Density-matrix bounds for H₂NN and a second H₂NN at infinite separation

A is singlet isodiazene (H₂NN). The model geometry, chosen for the singlet, is planar C2v, with these bond lengths in Å: N1–N2 1.20; N1–H1, N1–H2 1.05. Angle: H1–N1–H2 111°. H_A is its Coulomb Hamiltonian in the natural orbitals of a ¹A₁ CASSCF(4,4)/cc-pVDZ solution (C2v labels), with 6 inner orbitals (4 a₁, 2 b₂) kept full. It is counted from the determinant with occupations |2200⟩, at −109.9727 hartree.
1 (a₁): σ(N1–N2); N2 2p 48%, N1 2p 37%
2 (b₁): π(N1–N2); N1 2p 70%, N2 2p 30%
3 (b₁): π*(N1–N2); N2 2p 66%, N1 2p 29%
4 (a₁): σ*(N1–N2); N2 2p 39%, N1 2p 24%, N1 2s 19%

B is a copy of A, with orbitals 5 to 8.

E is the lowest energy, in millihartree (mEh), of H = H_A + H_B with 8 electrons, in any spin and shared in any way between these fixed orbitals. This finite model is defined by its integrals in double precision, and its lower bounds say nothing about the continuum. Does a lower bound for the whole equal the sum of those for the parts?

Energy bounds are rounded outwards (lower ones down, upper ones up). The gaps and percentages that follow come from the printed numbers.

⟨H⟩ is linear in the one- and two-electron density matrices (the moments), so its minimum under conditions that every state obeys is a lower bound, here certified in interval arithmetic. The minimizing moments are called the optimum. With annihilators a, occupations n = a†a and their total N, ⟨Y†Y⟩ ≥ 0 for any linear combination Y of monomials aa (D), a†a† (Q) or a†a (G). For aaa (T1) or a†aa (T2), the three-electron terms cancel in ⟨Y†Y + YY†⟩ ≥ 0. T2′ is ⟨Y†Y + CC†⟩ ≥ 0, where C is of type a†aa and Y adds single annihilators to it.

With 4 electrons, A's lowest singlet has the leading weights |2200⟩ 0.967, |2020⟩ 0.019, |1111⟩ 0.0099, |0202⟩ 0.0037. H conserves N_A, the number of electrons on A, so each part can be bounded alone at each charge, by DQG from below and full CI from above.
N_A | charges | spins of the trial states | E_A in | E_B in | sum in
2 | H₂NN²⁺ + H₂NN²⁻ | 0, 0 | [1620.7, 1620.8] | [1263.8, 1263.9] | [2884.5, 2884.7]
3 | H₂NN⁺ + H₂NN⁻ | 1/2, 1/2 | [494.0, 496.3] | [295.6, 296.9] | [789.6, 793.2]
4 | H₂NN + H₂NN | 0, 0 | [−63.132, −61.618] | [−63.132, −61.618] | [−126.264, −123.236]
5 | H₂NN⁻ + H₂NN⁺ | 1/2, 1/2 | [295.6, 296.9] | [494.0, 496.3] | [789.6, 793.2]
6 | H₂NN²⁻ + H₂NN²⁺ | 0, 0 | [1263.8, 1263.9] | [1620.7, 1620.8] | [2884.5, 2884.7]
By the same method, the other splits lie above 7239. So −126.264 ≤ E ≤ −123.236, and this model's lowest split is H₂NN + H₂NN. T1 and T2′ on each part raise the lower bound to −123.278. The trial energy of H₂NN⁺ + H₂NN⁻ is 916.436 mEh higher. This transfer energy is not the real species', since the orbitals were optimized for H₂NN + H₂NN, and favour those charges. The correlation energy, −E, is thus 123.236 mEh.

Now bound all 8 orbitals together, with spin-averaged moments and only ⟨X(N − 8)⟩ = 0 for X = 1 or a†a. The integer cuts are ⟨(N_A − j)(N_A − j − 1)⟩ ≥ 0 for whole j, which hold since no integer lies between j and j + 1. Gaps are to the numerically exact trial energy, −123.236. The last four columns are rounded, uncertified moments of each optimum.
conditions | E ≥ | gap over correlation energy | seconds | ⟨N_A⟩ | its variance | ⟨H_A⟩ | ⟨H_B⟩
DQ | −3830 | 3008% | 0.05 | 4.000 | −12.000 | −1914.7 | −1914.7
DQ, and variance ≥ 0 | −395 | 221% | 0.07 | 4.000 | 0.000 | −197.3 | −197.3
DQG | −126.36 | 2.5% | 0.2 | 4.000 | 0.000 | −63.2 | −63.2
DQG+T1 | −124.331 | 0.89% | 0.3 | 4.000 | 0.000 | −62.2 | −62.2
DQG, plus T1 and T2′ on each part | −123.346 | 0.089% | 0.3 | 4.000 | 0.000 | −61.7 | −61.7
DQG+T1+T2′ | −123.278 | 0.034% | 1.5 | 4.000 | 0.000 | −61.6 | −61.6
DQG and integer cuts | −126.36 | 2.5% | 0.2 | 4.000 | 0.000 | −63.2 | −63.2
DQG+T1+T2′ and integer cuts | −123.278 | 0.034% | 1.5 | 4.000 | 0.000 | −61.6 | −61.6

DQ allows a negative variance, which G forbids with Y = N_A − 4.000. Variance ≥ 0 alone brings 93% of G's gain. DQG on the whole is 0.096 mEh (0.078% of the correlation energy) below DQG on the parts. Its occupations are 1.98, 1.95, 0.05, 0.02, 1.98, 1.95, 0.05, 0.02, against 1.98, 1.95, 0.05, 0.02, 1.98, 1.95, 0.05, 0.02 in Ψ, the product of the two trial states, each averaged over its spin.

The DQG optimum violates T1 within one part, for example on orbitals 1 [A: σ(N1–N2)], 2 [A: π(N1–N2)], 3 [A: π*(N1–N2)] and 4 [A: σ*(N1–N2)]. Take Y₁ = a₃↓a₃↑a₁↑ and Y₂ = a₄↑a₃↑a₂↓ (braces are anticommutators).
rounded mean of | Ψ | DQG
{Y₁†, Y₁} = n₁↑n₃↑n₃↓ + (1−n₁↑)(1−n₃↑)(1−n₃↓) = 1 − n₁↑ − n₃↑ − n₃↓ + n₁↑n₃↑ + n₁↑n₃↓ + n₃↑n₃↓ | 0.0225 | 0.0234
{Y₂†, Y₂} = n₂↓n₃↑n₄↑ + (1−n₂↓)(1−n₃↑)(1−n₄↑) | 0.0029 | 0.0020
{Y₁†, Y₂} = [n₃↑ + (1−n₃↑)]a†₁↑a†₃↓a₄↑a₂↓ = a†₁↑a†₃↓a₄↑a₂↓ | 0.0076 | 0.0079
In the last column the cross term's size exceeds the Cauchy–Schwarz limit √(0.0234×0.0020) = 0.0068. For Y = Y₁ − 3Y₂, ⟨Y†Y + YY†⟩ = 0.0234 + 9×0.0020 − 6×0.0079 = −0.0060, against 0.0030 in Ψ. Adding this 2×2 block gives E ≥ −126.28, closing 2.6% of the gap.

The DQG optimum violates T2 within one part, for example on orbitals 1 [A: σ(N1–N2)], 2 [A: π(N1–N2)] and 4 [A: σ*(N1–N2)]. Take Y₁ = a†₂↓a₂↑a₁↑ and Y₂ = a†₄↓a₄↑a₁↑.
rounded mean of | Ψ | DQG
{Y₁†, Y₁} = n₁↑n₂↑(1−n₂↓) + (1−n₁↑)(1−n₂↑)n₂↓ = n₂↓ + n₁↑n₂↑ − n₁↑n₂↓ − n₂↑n₂↓ | 0.00295 | 0.00238
{Y₂†, Y₂} = n₁↑n₄↑(1−n₄↓) + (1−n₁↑)(1−n₄↑)n₄↓ | 0.00065 | 0.00020
{Y₁†, Y₂} = [n₁↑ + (1−n₁↑)]a†₂↑a†₄↓a₄↑a₂↓ = a†₂↑a†₄↓a₄↑a₂↓ | 0.00138 | 0.00162
In the last column the cross term's size exceeds the Cauchy–Schwarz limit √(0.00238×0.00020) = 0.00069. For Y = Y₁ − 2Y₂, ⟨Y†Y + YY†⟩ = 0.00238 + 4×0.00020 − 4×0.00162 = −0.00330, against 0.00003 in Ψ. Adding this 2×2 block gives E ≥ −126.18, closing 5.8% of the gap. Some other tries are left out.